Delsarte–Yudin and Cohn–Woo three-point bounds for 51 particles on the sphere S⁵ with the Riesz repulsion 1/r^(3/2)

N = 51 classical particles lie on the unit sphere in ℝ⁶, and r is the chord between two. The energy E sums 1/r^(3/2) over all 1275 pairs, and E₀ is its minimum.

Bounds are rounded outwards (lower ones down, upper ones up). The percentages that pairs and triples leave or close come from the printed bounds.

With t = x·y = 1 − r²/2, a pair has f(t) = 1/(2 − 2t)^(3/4). The zonal polynomials of S⁵ are P₁ = t, P₂ = (6t² − 1)/5, P₃ = (8t³ − 3t)/5, P₄ = (80t⁴ − 48t² + 3)/35, P₅ = (24t⁵ − 20t³ + 3t)/7, P₆ = (112t⁶ − 120t⁴ + 30t² − 1)/21, … By the addition theorem, each structure factor S_k = 1 + (2/51) Σ_pairs P_k(t) is a sum of squares. For h = Σ c_k P_k,
E = 1300.5 c₀ − 25.5 h(1) + Σ_pairs (f − h) + 25.5 Σ_(k≥1) c_k S_k,
so E₀ ≥ 1300.5 c₀ − 25.5 h(1) if h ≤ f and c₁, c₂, … ≥ 0.

Where should h touch f? The uniform moments are ⟨t^j⟩ = 0, 1/6, 0, 1/16, 0, 1/32, … If S₁ to S_m vanished, a particle's 50 partners would have Σ t^j = 51⟨t^j⟩ − 1 = −1, 15/2, −1, 35/16, −1, 19/32, … up to j = m. Rule m, the Gauss or Radau quadrature for these sums, puts w partners at each root t of a polynomial. As f's derivatives are nonnegative, its Hermite interpolant there is an h ≤ f. Each has c_k ≥ 0, and proves E₀ ≥ 25.5 Σ w f. The last column is the rule's own 1 + Σ w P_(m+1)(t), which no real configuration can make negative. All entries are calculated from the unrounded t and w.
m | polynomial | t (w) | f(t) | lower bound | S_(m+1)
1 | 50t + 1 | −0.020 (50) | 0.5858 | 746.9 | −9.0
2 | (t + 1)(98t − 13) | −1 (6.74), 0.133 (43.26) | 0.3536, 0.6616 | 790.5 | −9.0
3 | 88t² + 10t − 13 | −0.445 (22.63), 0.332 (27.37) | 0.4511, 0.8045 | 821.75 | −2.2
4 | (t + 1)(104t² − 6t − 13) | −1 (1.4), −0.326 (25.71), 0.384 (22.89) | 0.3536, 0.4812, 0.8547 | 826.99 | −1.1
5 | 64t³ + 40t² − 14t − 5 | −0.777 (4.22), −1/4 (24.73), 0.402 (21.05) | 0.3863, 0.5030, 0.8745 | 828.15 | 2.3
At m = 6, the rule has a root outside (−1, 1). Rule 5 has S₇ = 2.7, S₈ = −0.34, S₉ = 0.20, S₁₀ = 1.5, S₁₁ = 1.1. Imposing S_k ≥ 0 up to k = 20 gives 828.18.

For an explicit h of degree 5, round the nodes to −0.8, −0.8, −0.2, −0.2, 0.4, 0.4 (doubled where h is tangent). Calculated unrounded and shown to 5 decimals, f's divided differences are
order 0: 0.38262, 0.38262, 0.51861, 0.51861, 0.8722, 0.8722
order 1: 0.15943, 0.22664, 0.32413, 0.58931, 1.09024
order 2: 0.11203, 0.16248, 0.44196, 0.83489
order 3: 0.08409, 0.2329, 0.65489
order 4: 0.12401, 0.35166
order 5: 0.18971
h = 0.38262 + 0.15943(t + 0.8) + 0.11203(t + 0.8)² + 0.08409(t + 0.8)²(t + 0.2) + 0.12401(t + 0.8)²(t + 0.2)² + 0.18971(t + 0.8)²(t + 0.2)²(t − 0.4)
= 0.59386 + 0.43965t + 0.38762t² + 0.43075t³ + 0.42754t⁴ + 0.18971t⁵
= 0.68518 + 0.63676 P₁ + 0.53679 P₂ + 0.36803 P₃ + 0.18705 P₄ + 0.05533 P₅.
Here f − h = (t + 0.8)²(t + 0.2)²(t − 0.4)² f⁽⁶⁾(ξ)/720 ≥ 0, h(1) = 2.4691 and E₀ ≥ 828.1.

Could real particles follow rule 5? Call its shells A, B, C. The polynomials ℓ_a = Σ ℓ_ak P_k that are 1 on shell a and 0 on the others are 0.1064 − 0.2447 P₁ + 1.3406 P₂, 0.4242 − 1.0909 P₁ − 2.4242 P₂, 0.4694 + 1.3356 P₁ + 1.0836 P₂. Sums of their products would be uniform averages, so a pair in shell c, at t, would carry 51 Σ ℓ_ak ℓ_bk P_k(t)/n_k − ℓ_a(1)δ_bc − ℓ_b(1)δ_ac triangles with the other sides a and b, where n_k = 1, 6, 20 counts harmonics. The table uses the unrounded t and ℓ, and takes each triangle on one of its sides.
ab on c | Gram determinant | count
AA on A | −1.75 | 0.182
AB on A | −0.572 | −0.719
AC on A | 0.116 | 3.761
BB on A | 0.174 | 9.181
BC on A | 0.328 | 16.265
CC on A | −0.179 | 1.023
BB on B | 0.781 | 10.959
BC on B | 0.764 | 11.2
CC on B | 0.533 | 7.07
CC on C | 0.645 | 11.538
The count is negative for AB on A. The count is positive, although a negative determinant forbids the triangle, for AA on A and CC on A.

For three distinct particles x, y, z let u = x·y, v = x·z, p = y·z − uv and q = (1 − u²)(1 − v²). The zonal polynomials of the azimuths about x become Q₀ = 1, Q₁ = p, Q₂ = (5p² − q)/4, Q₃ = (7p³ − 3pq)/4, Q₄ = (21p⁴ − 14p²q + q²)/8, Q₅ = (33p⁵ − 30p³q + 5pq²)/8, … Averaged over triples, M_k[i, j] = 49⟨u^i v^j Q_k⟩ + ⟨u^(i+j) (1 − u²)^k⟩ is positive semidefinite, by the same addition theorem, and the Gram determinant requires q ≥ p². A semidefinite program adds this up to total degree D, and interval arithmetic verifies its bound.
D | moments | nearest shells t (w) with w > 0.06, uncertified | lower bound | seconds
10 | 66 | −1 (0.2), −0.87 (1.5), −0.51 (7.8), −0.19 (20.1), 0.41 (20.4) | 828.364 | 0.8
12 | 101 | …, −0.54 (7.2), −0.21 (20), 0.16 (1.7), 0.41 (19.6), 0.62 (0.1) | 828.516 | 0.98
14 | 146 | …, −0.57 (4.3), −0.38 (9.1), −0.14 (14.8), 0.32 (3.7), 0.42 (16.6) | 828.573 | 7.4
16 | 203 | …, −0.47 (7.9), −0.24 (11.9), −0.06 (7.8), 0.39 (14.6), 0.46 (5.2) | 828.689 | 28

The best of 1000 numerical descents has, numerically, 11 kinds of site, with t from −0.999 to 0.615. Its verified energy gives 828.689 ≤ E₀ ≤ 829.271. Random positions average 902.79, so the correlation energy (the amount that the upper bound saves) is 73.52. Pairs alone leave 1.5% of the correlation energy. Triples close 16.9% of that at D = 10, 30.8% at D = 12, 36.0% at D = 14 and 46.7% at D = 16, leaving 0.79%.

At D = 12 the gain over pairs (uncertified) falls to 83% without M₀, 34% without M₁, 47% without M₂ and 72% without M₃. It stays above 95% without any one of q ≥ p², M₄ and M₅. These tests don't cover the other constraints. At D = 16, S₁ to S₉ are 0, 0.00046, 0, 0.0012, 0.12, 2.6, 1.5, 0.77, 0.21 in the relaxed optimum (where 0 means under 10⁻⁴) and 2.8×10⁻⁷, 0.0011, 0.0037, 0.0071, 0.17, 2.7, 1.1, 0.77, 0.38 in the trial. On the trial, the certificate's slack comes from penalized triangles (46%), M₄ (16%), M₂ (15%), M₃ (11%) and smaller terms (12%). No pair's slack can exceed the gap, so interval bounds on it show that a ground state has every r ≥ 0.33.